Charge transfer with six strictly correlated electrons on 11 sites of a simple cubic lattice

A finite lattice model has six electrons, at most one per site. The sites are A (0,0,0), B (1,0,0), C (7,0,0), D (7,0,1), E (6,1,1), F (7,1,1), G (4,2,1), H (5,2,1), J (6,2,1), K (7,2,1), L (6,2,2). The softened Coulomb pair energy 200/√(r² + 1) is rounded to w = 141, 115, 100, 89, 82, 76, 67, 63, 60, 53, 52, 43, 38, 36, 34, 33, 32, 32, 31, 30, 28, 28, 28, 27 at squared distances r² = 1, 2, 3, 4, 5, 6, 8, 9, 10, 13, 14, 21, 27, 30, 33, 36, 37, 38, 41, 44, 49, 50, 51, 54. For 0 ≤ x ≤ 0.6 the mean occupations are ρ = A x, B x, C 0.4, D 0.5, E 1 − x, F 0.6, G 1 − x, H 0.9 − x, J 0.7, K 0.4 + x, L 0.5. A plan is a mixture of configurations (lists of occupied sites) with these means, and V(x) is the least mean repulsion of any plan.

The pair energies are
    B  C   D   E   F  G   H   J   K   L
A 141 28  28  32  28 43  36  31  27  30
B     33  32  38  32 52  43  36  31  34
C        141 100 115 52  63  76  82  63
D            115 141 53  67  82  89  76
E                141 82 115 141 115 115
F                    60  82 115 141 100
G                       141  89  63  82
H                           141  89 115
J                               141 141
K                                   115

Lower bounds. For a potential u on the sites, let c be the least of repulsion minus summed u over the 462 configurations. Averaging over a plan gives V(x) ≥ c + Σ u_i ρ_i(x), a line of slope u_A + u_B + u_K − u_E − u_G − u_H. Each u below is optimal at the stated x, and a configuration that attains c is in brackets.
1. At x = 0, u = (0, 28, 242, 294, 469, 418, 299, 430, 480, 376, 389) has c = 1230 − 2055 = −825 (AEFGJL) and Σuρ = 2330.5 − 794x, so V ≥ 1505.5 − 794x.
2. At x = 0.6, u = (0, 26, 112, 155, 266, 266, 78, 183, 300, 254, 219) has c = 1079 − 1001 = 78 (ABDEJK) and Σuρ = 1211.7 − 247x, so V ≥ 1289.7 − 247x.
3. Lines 1 and 2 cross at x ≈ 0.39, where u = (0, 28, 255, 297, 423, 414, 253, 365, 427, 376, 345) has c = 1131 − 1776 = −645 (ADEGJK) and Σuρ = 2125.2 − 637x, so V ≥ 1480.2 − 637x.
4. Lines 1 and 3 cross at x ≈ 0.16, where u = (0, 28, 242, 290, 427, 401, 273, 389, 436, 360, 348) has c = 1131 − 1786 = −655 (ADEGJK) and Σuρ = 2155.7 − 701x, so V ≥ 1500.7 − 701x.
5. Lines 2 and 3 cross at x ≈ 0.49, where u = (0, 27, 243, 288, 411, 406, 211, 320, 433, 382, 354) has c = 1053 − 1647 = −594 (ACFGJL) and Σuρ = 2027.7 − 533x, so V ≥ 1433.7 − 533x.
6. Lines 1 and 4 cross at x ≈ 0.05, where u = (0, 28, 242, 294, 445, 416, 276, 406, 456, 374, 365) has c = 1230 − 1958 = −728 (AEFGJL) and Σuρ = 2231.1 − 725x, so V ≥ 1503.1 − 725x.
7. Lines 3 and 4 cross at x ≈ 0.32, where u = (0, 28, 246, 291, 427, 408, 266, 382, 435, 371, 349) has c = 1131 − 1790 = −659 (ADEGJK) and Σuρ = 2152.9 − 676x, so V ≥ 1493.9 − 676x.
8. Lines 3 and 5 cross at x ≈ 0.45, where u = (0, 27, 251, 296, 419, 414, 252, 361, 433, 382, 354) has c = 1053 − 1704 = −651 (ACFGJL) and Σuρ = 2125.6 − 623x, so V ≥ 1474.6 − 623x.
9. Lines 2 and 5 cross at x ≈ 0.50, where u = (0, 26, 112, 158, 276, 276, 88, 193, 310, 264, 232) has c = 1155 − 1120 = 35 (ABEFJL) and Σuρ = 1265.7 − 267x, so V ≥ 1300.7 − 267x.
10. Lines 1 and 6 cross at x ≈ 0.03, where u = (0, 28, 242, 294, 448, 418, 278, 409, 459, 376, 368) has c = 1230 − 1971 = −741 (AEFGJL) and Σuρ = 2244.4 − 731x, so V ≥ 1503.4 − 731x.
11. Lines 4 and 7 cross at x ≈ 0.27, where u = (0, 28, 246, 291, 427, 403, 271, 387, 435, 366, 349) has c = 1131 − 1790 = −659 (ADEGJK) and Σuρ = 2157.4 − 691x, so V ≥ 1498.4 − 691x.
12. Lines 3 and 7 cross at x ≈ 0.35, where u = (0, 28, 249, 297, 424, 414, 260, 373, 429, 371, 346) has c = 1131 − 1781 = −650 (ADEGJK) and Σuρ = 2137.9 − 658x, so V ≥ 1487.9 − 658x.
13. Lines 5 and 8 cross at x ≈ 0.45, where u = (0, 27, 251, 296, 419, 414, 219, 328, 433, 382, 354) has c = 1053 − 1671 = −618 (ACFGJL) and Σuρ = 2062.9 − 557x, so V ≥ 1444.9 − 557x.
14. Lines 4 and 11 cross at x = 0.23, where u = (0, 28, 246, 290, 427, 401, 273, 389, 436, 364, 348) has c = 1131 − 1790 = −659 (ADEGJK) and Σuρ = 2158.9 − 697x, so V ≥ 1499.9 − 697x.

Upper bounds. At both ends, and wherever the highest line changes, a plan attains it:
x = 0: 0.3 CEFGHJ + 0.3 DEGHKL + 0.1 CEFGJL + 0.1 DEFGHJ + 0.1 DEGHJK + 0.1 EFGHJL costs 0.3·1513 + 0.3·1432 + 0.1·1472 + 0.1·1565 + 0.1·1523 + 0.1·1660 = 1505.5.
Lines 1 and 10, x = 2.1/63 = 1/30: 0.3 CEFGHJ + 4/15 DEGHKL + 2/15 DEGHJK + 0.1 CEFGJL + 1/15 DEFGHJ + 1/30 AEFGJL + 1/30 BEFHJL + 1/30 DFGHJL + 1/30 EFGHKL costs 0.3·1513 + (4/15)·1432 + (2/15)·1523 + 0.1·1472 + (1/15)·1565 + (1/30)·1230 + (1/30)·1389 + (1/30)·1485 + (1/30)·1556 = 44371/30.
Lines 10 and 6, x = 0.3/6 = 0.05: 0.3 CEFGHJ + 0.25 DEGHKL + 0.15 DEGHJK + 0.1 CEFGJL + 0.05 AEFGJL + 0.05 BEFHKL + 0.05 DEFGHJ + 0.05 DFGHJL costs 0.3·1513 + 0.25·1432 + 0.15·1523 + 0.1·1472 + 0.05·1230 + 0.05·1306 + 0.05·1565 + 0.05·1485 = 1466.85.
Lines 6 and 4, x = 2.4/24 = 0.1: 0.3 CEFGHJ + 0.3 DEGHKL + 0.1 AEFGJL + 0.1 BDEHJK + 0.1 CEFGJL + 0.1 DFGHJK costs 0.3·1513 + 0.3·1432 + 0.1·1230 + 0.1·1275 + 0.1·1472 + 0.1·1494 = 1430.6.
Lines 4 and 14, x = 0.8/4 = 0.2: 0.2 CEFGJL + 0.2 DEGHKL + 0.1 ADEGJK + 0.1 AEFGHK + 0.1 BCFHJL + 0.1 BDEHJK + 0.1 CEFGHJ + 0.1 DFGHJK costs 0.2·1472 + 0.2·1432 + 0.1·1131 + 0.1·1195 + 0.1·1189 + 0.1·1275 + 0.1·1513 + 0.1·1494 = 1360.5.
Lines 14 and 11, x = 1.5/6 = 0.25: 0.2 CEFGJL + 0.15 ADEGJK + 0.15 BCFHJL + 0.15 DEGHKL + 0.1 AEFGHK + 0.1 BDEHJK + 0.1 DFGHJK + 0.05 CEFGHK costs 0.2·1472 + 0.15·1131 + 0.15·1189 + 0.15·1432 + 0.1·1195 + 0.1·1275 + 0.1·1494 + 0.05·1441 = 1325.65.
Lines 11 and 7, x = 4.5/15 = 0.3: 0.2 ADEGJK + 0.2 CEFGJL + 0.1 AEFGHK + 0.1 BCFHJL + 0.1 BDEHJK + 0.1 BDEHKL + 0.1 CFGHKL + 0.1 DFGHJK costs 0.2·1131 + 0.2·1472 + 0.1·1195 + 0.1·1189 + 0.1·1275 + 0.1·1189 + 0.1·1363 + 0.1·1494 = 1291.1.
Lines 7 and 12, x = 6/18 = 1/3: 1/3 ADEGJK + 1/6 BCFHJL + 0.1 BEFHKL + 0.1 CEFGJL + 0.1 DFGHJK + 1/15 BDEHKL + 1/15 CEFGHK + 1/15 CFGHKL costs (1/3)·1131 + (1/6)·1189 + 0.1·1306 + 0.1·1472 + 0.1·1494 + (1/15)·1189 + (1/15)·1441 + (1/15)·1363 = 38057/30.
Lines 12 and 3, x = 7.7/21 = 11/30: 11/30 ADEGJK + 2/15 BCFHJL + 2/15 CFGHKL + 0.1 BDFHJK + 0.1 BEFHKL + 0.1 CEFGJL + 1/30 BDEHKL + 1/30 CEFGHK costs (11/30)·1131 + (2/15)·1189 + (2/15)·1363 + 0.1·1262 + 0.1·1306 + 0.1·1472 + (1/30)·1189 + (1/30)·1441 = 37399/30.
Lines 3 and 8, x = 5.6/14 = 0.4: 0.4 ADEGJK + 0.1 BCFHJL + 0.1 BCFHKL + 0.1 BDFHJK + 0.1 BEFHKL + 0.1 CEFGJL + 0.1 CFGHKL costs 0.4·1131 + 0.1·1189 + 0.1·1138 + 0.1·1262 + 0.1·1306 + 0.1·1472 + 0.1·1363 = 1225.4.
Lines 8 and 13, x = 29.7/66 = 0.45: 0.4 ADEGJK + 0.2 BCFHKL + 0.1 BDFHJK + 0.1 BEFHKL + 0.05 ACFGJL + 0.05 BCFHJL + 0.05 CEFGJL + 0.05 CFGJKL costs 0.4·1131 + 0.2·1138 + 0.1·1262 + 0.1·1306 + 0.05·1053 + 0.05·1189 + 0.05·1472 + 0.05·1435 = 1194.25.
Lines 13 and 5, x = 11.2/24 = 7/15: 0.4 ADEGJK + 0.2 BCFHKL + 0.1 BDFHJK + 0.1 BEFHKL + 1/15 ACFGJL + 1/15 CFGJKL + 1/30 BCEFJL + 1/30 BCFHJL costs 0.4·1131 + 0.2·1138 + 0.1·1262 + 0.1·1306 + (1/15)·1053 + (1/15)·1435 + (1/30)·1280 + (1/30)·1189 = 35549/30.
Lines 5 and 9, x = 133/266 = 0.5: 0.3 ADEGJK + 0.3 BCFHKL + 0.1 ACFGJL + 0.1 AEFGJK + 0.1 BDEJKL + 0.1 BDFHJK costs 0.3·1131 + 0.3·1138 + 0.1·1053 + 0.1·1249 + 0.1·1301 + 0.1·1262 = 1167.2.
Lines 9 and 2, x = 11/20 = 0.55: 0.4 ADEGJK + 0.3 BCFHKL + 0.1 BCFJKL + 0.05 ABEFJL + 0.05 ABFJKL + 0.05 ADFGJK + 0.05 BDFHJK costs 0.4·1131 + 0.3·1138 + 0.1·1255 + 0.05·1155 + 0.05·1143 + 0.05·1131 + 0.05·1262 = 1153.85.
x = 0.6: 0.3 ADEGJK + 0.3 BCFHKL + 0.1 ABDEJK + 0.1 ABFJKL + 0.1 ADFGJK + 0.1 BCFJKL costs 0.3·1131 + 0.3·1138 + 0.1·1079 + 0.1·1143 + 0.1·1131 + 0.1·1255 = 1141.5.
Mixing neighbouring plans attains it in between, so V is exact throughout. Its greatest sag below its end-to-end chord is 38.25, and relative to that the largest gap was 96% with 2 lines, 27% with 3, 11% with 4, 3.2% with 5 or 6, 2.4% with 7 or 8, 1.1% with 9 or 10, 0.84% with 11, 0.77% with 12 and 0.31% with 13.

At a kink two potentials are optimal, so their difference stops a combination of counts n from fluctuating:
x | slope | in every optimal plan
1/30 | −794 → −731 | n(EGHJL) = 4
0.05 | −731 → −725 | 3n(ABCD) + n(FGK) = 5
0.1 | −725 → −701 | 20n(J) + 18n(E) + 17n(HL) + 15n(F) + 14n(K) + 4n(D) + 3n(G) = 73, and also n(DEF) = 2
0.2 | −701 → −697 | n(CK) = 1
0.25 | −697 → −691 | 2n(FK) + n(DL) − n(J) − 2n(GH) = 0
0.3 | −691 → −676 | n(FK) − n(GH) = 0
1/3 | −676 → −658 | 2n(DF) + n(C) − n(EL) − 2n(GJ) − 3n(H) = −3
11/30 | −658 → −637 | 6n(C) + 5n(K) − n(EL) − 2n(J) − 7n(G) − 8n(H) = −5
0.4 | −637 → −623 | 13n(L) + 10n(JK) + 4n(AF) + 3n(BDG) = 30, and also n(AF) = 1
0.45 | −623 → −557 | n(GH) = 1
7/15 | −557 → −533 | n(ABJKL) = 3
0.5 | −533 → −267 | 130n(A) + 129n(B) + 12n(K) + 8n(L) + 7n(GJ) + 3n(H) − n(C) − 5n(E) = 151, and also n(AB) = 1
0.55 | −267 → −247 | 10n(ABC) + 7n(D) − 3n(L) = 17, and also n(ABCD) = 2
For any bias b between −533 and −267, V(x) − bx is least at x = 0.5.